Is the CCSD density matrix that of any state? The thiopyrylium ion (C₅H₅S⁺) with C3–H3 at 1.6 Å, (8e, 8o)

The model geometry is planar C2v, with these bond lengths in Å: C1–C2, C1–C5 1.39; C2–C3, C4–C5 1.37; C3–S, C4–S 1.69; C1–H1 1.08; C2–H2, C5–H5 1.08; C3–H3, C4–H4 1.08. Angles: C5–C1–C2 123°, C3–C2–C1 123°, H2–C2–C1 119°, H3–C3–C2 121°. From there C3–H3 is set to 1.6 Å, the pieces moving rigidly. H is the Coulomb Hamiltonian of 8 electrons in the 8 natural orbitals of a ¹A′ CASSCF/6-31G solution, with 21 inner orbitals (20 a′, 1 a″) kept full. This finite model is defined by its integrals in double precision, and its lower bounds say nothing about the continuum.

Orbitals (Cs labels; main atomic weights):
1 (a″): π(C–C, C–S); S 3p 35%, C4 2p 19%, C3 2p 16%
2 (a′): σ(C3–H3); C3 2p 42%, H3 1s 42%
3 (a″): π(C1–C2, C1–C5); S 3p 36%, C1 2p 34%, C2 2p 15%
4 (a″): π(C2–C3, C4–C5); C3 2p 30%, C4 2p 27%, C2 2p 22%
5 (a″): π*(C–S); C1 2p 32%, S 3p 24%, C3 2p 24%
6 (a″): π*(C2–C3, C4–C5); C2 2p 30%, C5 2p 26%, C4 2p 25%
7 (a′): σ*(C3–H3); H3 1s 57%, C3 2p 27%
8 (a″): π*(C–C); C1 2p 26%, C5 2p 24%, C2 2p 22%

The determinant Φ with occupations |22220000⟩ lies at −589.2915 hartree. E is H's lowest singlet eigenvalue, in millihartree (mEh) from there, and −E will be called the correlation energy. Which positivity conditions do the CCSD moments break, and does that take the CCSD energy below E?

Energy bounds are rounded outwards (lower ones down, upper ones up), and the Hartree–Fock, MP2, CCSD and CCSD(T) energies towards E. The bounds' gaps, and the percentages that follow, come from the printed numbers.

⟨H⟩ is linear in the one- and two-electron density matrices (the moments), so its minimum under conditions that every state obeys is a lower bound, here certified in interval arithmetic. The minimizing moments are called the optimum. With annihilators a, occupations n = a†a and their total N, ⟨B†B⟩ ≥ 0 for any linear combination B of monomials aa (D), a†a† (Q) or a†a (G). For aaa (T1) or a†aa (T2), the three-electron terms cancel in ⟨B†B + BB†⟩ ≥ 0. The moments are spin-invariant, and obey the sum rules ⟨X(N − 8)⟩ = ⟨XS_z⟩ = 0 for X = 1 or a†a.

Full CI (924 ¹A′ functions) gives a state Ψ with the leading weights |22220000⟩ 0.854, |20220020⟩ 0.032, |22111100⟩ 0.018, |22022000⟩ 0.017, |22200200⟩ 0.016, |12210101⟩ 0.0099. Ψ proves E ≤ −112.745 and is numerically exact, so a lower bound's gap to that is its own slack. MP2, CCSD (iterated from the CISD amplitudes) and CCSD(T) are floating-point values for the same H, on the restricted Hartree–Fock solution that Φ relaxes to. Its HOMO–LUMO gap is 0.43 hartree. In mEh from Φ, it lies at −1.344, MP2 at −69.655, CCSD at −111.333 and CCSD(T) at −112.464.

The CCSD moments are symmetrized matrix elements between its left (Λ) and right states. They obey the sum rules and give its energy, but since the two states differ, squares need not be positive. Like the optima, they are uncertified. In this selection, n with no arrow counts both spins, and S is an orbital's spin.
rounded mean of | Ψ | CCSD | DQG+T1+T2 | DQG
n₁ | 1.958 | 1.959 | 1.957 | 1.947
n₂ | 1.920 | 1.920 | 1.918 | 1.912
n₃ | 1.916 | 1.919 | 1.913 | 1.894
n₄ | 1.899 | 1.902 | 1.895 | 1.878
n₅ | 0.100 | 0.096 | 0.104 | 0.124
n₆ | 0.088 | 0.086 | 0.091 | 0.105
n₇ | 0.080 | 0.079 | 0.081 | 0.087
n₈ | 0.039 | 0.039 | 0.040 | 0.052
a†₇↑a†₇↓a₂↓a₂↑ | −0.186 | −0.186 | −0.186 | −0.190
a†₅↑a†₅↓a₃↓a₃↑ | −0.133 | −0.133 | −0.133 | −0.146
a†₆↑a†₆↓a₄↓a₄↑ | −0.129 | −0.130 | −0.129 | −0.136
S₄·S₅ | −0.016 | −0.015 | −0.017 | −0.027
S₃·S₆ | −0.016 | −0.015 | −0.016 | −0.023

An eigenvalue is the least value of a condition's mean square over B with coefficients of norm 1. For the CCSD moments:
condition | eigenvalue | its operator B
D | −0.00043 | 0.66 a₆↓a₆↑ − 0.32 a₅↓a₅↑ + 0.31 a₆↓a₅↑ − 0.31 a₆↑a₅↓ + 0.30 a₈↓a₅↑ + …
Q | −0.00043 | 0.55 a†₃↑a†₃↓ − 0.39 a†₃↑a†₄↓ + 0.39 a†₃↓a†₄↑ + 0.32 a†₁↑a†₄↓ − 0.32 a†₁↓a†₄↑ + …
G | −0.00051 | 0.37 a†₂↑a₇↑ + 0.37 a†₂↓a₇↓ − 0.35 a†₃↑a₅↑ − 0.35 a†₃↓a₅↓ − 0.33 a†₄↑a₆↑ + …
T1 | −0.00004 | 0.57 a₈↑a₃↓a₃↑ − 0.39 a₅↑a₃↓a₃↑ − 0.32 a₈↑a₄↓a₃↑ + 0.27 a₈↓a₄↑a₃↑ − 0.26 a₈↑a₄↓a₄↑ + …
T2 | −0.00046 | 0.61 n₇↑a₂↑ + 0.53 n₇↓a₂↑ − 0.31 n₂↓a₂↑ − 0.28 a†₂↓a₇↓a₇↑ + 0.12 a†₂↓a₇↓a₂↑ + …

CCSD violates D, for example on orbitals 2 [σ(C3–H3)] and 7 [σ*(C3–H3)]. Take B₁ = a₂↓a₂↑ and B₂ = a₇↓a₇↑.
rounded mean of | Ψ | CCSD
B₁†B₁ = n₂↑n₂↓ | 0.95612 | 0.95665
B₂†B₂ = n₇↑n₇↓ | 0.03619 | 0.03618
B₁†B₂ = a†₂↑a†₂↓a₇↓a₇↑ | −0.18582 | −0.18622
In the last column the cross term's size exceeds the Cauchy–Schwarz limit √(0.95665×0.03618) = 0.18604. For B = B₁ + 5B₂, ⟨B†B⟩ = 0.95665 + 25×0.03618 − 10×0.18622 = −0.00105, against 0.00267 in Ψ.

CCSD violates Q, for example on orbitals 3 [π(C1–C2, C1–C5)], 4 [π(C2–C3, C4–C5)], 5 [π*(C–S)], 6 [π*(C2–C3, C4–C5)] and 8 [π*(C–C)]. Take B₁ = a†₆↑a†₈↑, B₂ = a†₅↑a†₆↑ and B₃ = a†₃↑a†₄↑.
rounded mean of | Ψ | CCSD
B₁†B₁ = (1−n₆↑)(1−n₈↑) = 1 − n₆↑ − n₈↑ + n₆↑n₈↑ | 0.93717 | 0.93813
B₂†B₂ = (1−n₅↑)(1−n₆↑) = 1 − n₅↑ − n₆↑ + n₅↑n₆↑ | 0.91256 | 0.91382
B₃†B₃ = (1−n₃↑)(1−n₄↑) = 1 − n₃↑ − n₄↑ + n₃↑n₄↑ | 0.00689 | 0.00470
B₁†B₂ = (1 − n₆↑)a†₅↑a₈↑ | 0.00072 | 0.00047
B₁†B₃ = a₈↑a₆↑a†₃↑a†₄↑ = a†₃↑a†₄↑a₈↑a₆↑ | 0.01057 | 0.01029
B₂†B₃ = a₆↑a₅↑a†₃↑a†₄↑ = a†₃↑a†₄↑a₆↑a₅↑ | 0.06918 | 0.06548
For B = B₁ + 4B₂ − 57B₃, the last column gives ⟨B†B⟩ = 0.93813 + 16×0.91382 + 3249×0.00470 + 8×0.00047 − 114×0.01029 − 456×0.06548 = −0.19863, against 5.17844 in Ψ.

CCSD violates G, for example on orbitals 3 [π(C1–C2, C1–C5)], 4 [π(C2–C3, C4–C5)], 5 [π*(C–S)] and 7 [σ*(C3–H3)]. Take B₁ = a†₅↑a₇↓, B₂ = a†₄↑a₇↓ and B₃ = a†₃↑a₇↓.
rounded mean of | Ψ | CCSD
B₁†B₁ = (1−n₅↑)n₇↓ = n₇↓ − n₅↑n₇↓ | 0.035996 | 0.037880
B₂†B₂ = (1−n₄↑)n₇↓ = n₇↓ − n₄↑n₇↓ | 0.003676 | 0.001516
B₃†B₃ = (1−n₃↑)n₇↓ = n₇↓ − n₃↑n₇↓ | 0.001743 | 0.000036
B₁†B₂ = −n₇↓a†₄↑a₅↑ | 0.000173 | −0.000069
B₁†B₃ = −n₇↓a†₃↑a₅↑ | −0.000125 | −0.000699
B₂†B₃ = −n₇↓a†₃↑a₄↑ | 0.000261 | 0.000228
For B = B₁ − 5B₂ + 35B₃, the last column gives ⟨B†B⟩ = 0.037880 + 25×0.001516 + 1225×0.000036 + 10×0.000069 − 70×0.000699 − 350×0.000228 = −0.008160, against 2.161241 in Ψ.

The lower bounds L are:
conditions | L | gap over −E | seconds
DQ | −1124.538 | 897% | 0.3
DQG | −130.809 | 16% | 0.4
DQG+T1 | −117.869 | 4.5% | 1.1
DQG+T1+T2 | −113.710 | 0.86% | 8.2
Each comes with an identity ⟨H⟩ − L = a sum of squares, which holds for any moments that obey the sum rules. Split by condition, the certificates found give, in mEh:
certificate | moments | D | Q | G | T1 | T2 | rounding | ⟨H⟩ − L
DQ | Ψ | 488.503 | 523.288 | – | – | – | 0.002 | 1011.793
DQ | CCSD | 489.279 | 523.926 | – | – | – | 0.000 | 1013.205
DQG | Ψ | 2.955 | 2.156 | 12.951 | – | – | 0.002 | 18.064
DQG | CCSD | 2.867 | 2.221 | 14.389 | – | – | −0.001 | 19.476
DQG+T1 | Ψ | 0.301 | 0.221 | 2.081 | 2.520 | – | 0.001 | 5.124
DQG+T1 | CCSD | 0.334 | 0.217 | 3.128 | 2.857 | – | 0.000 | 6.536
DQG+T1+T2 | Ψ | 0.037 | 0.031 | 0.246 | 0.106 | 0.544 | 0.001 | 0.965
DQG+T1+T2 | CCSD | 0.044 | 0.031 | 0.576 | 0.128 | 1.598 | 0.000 | 2.377

CCSD is at least 1.412 mEh above E (about 1.3% of −E), although no state has its moments. CCSD(T) is at least 0.281 mEh above E (about 0.25% of −E). MP2 is at least 43.090 mEh above E (about 38% of −E).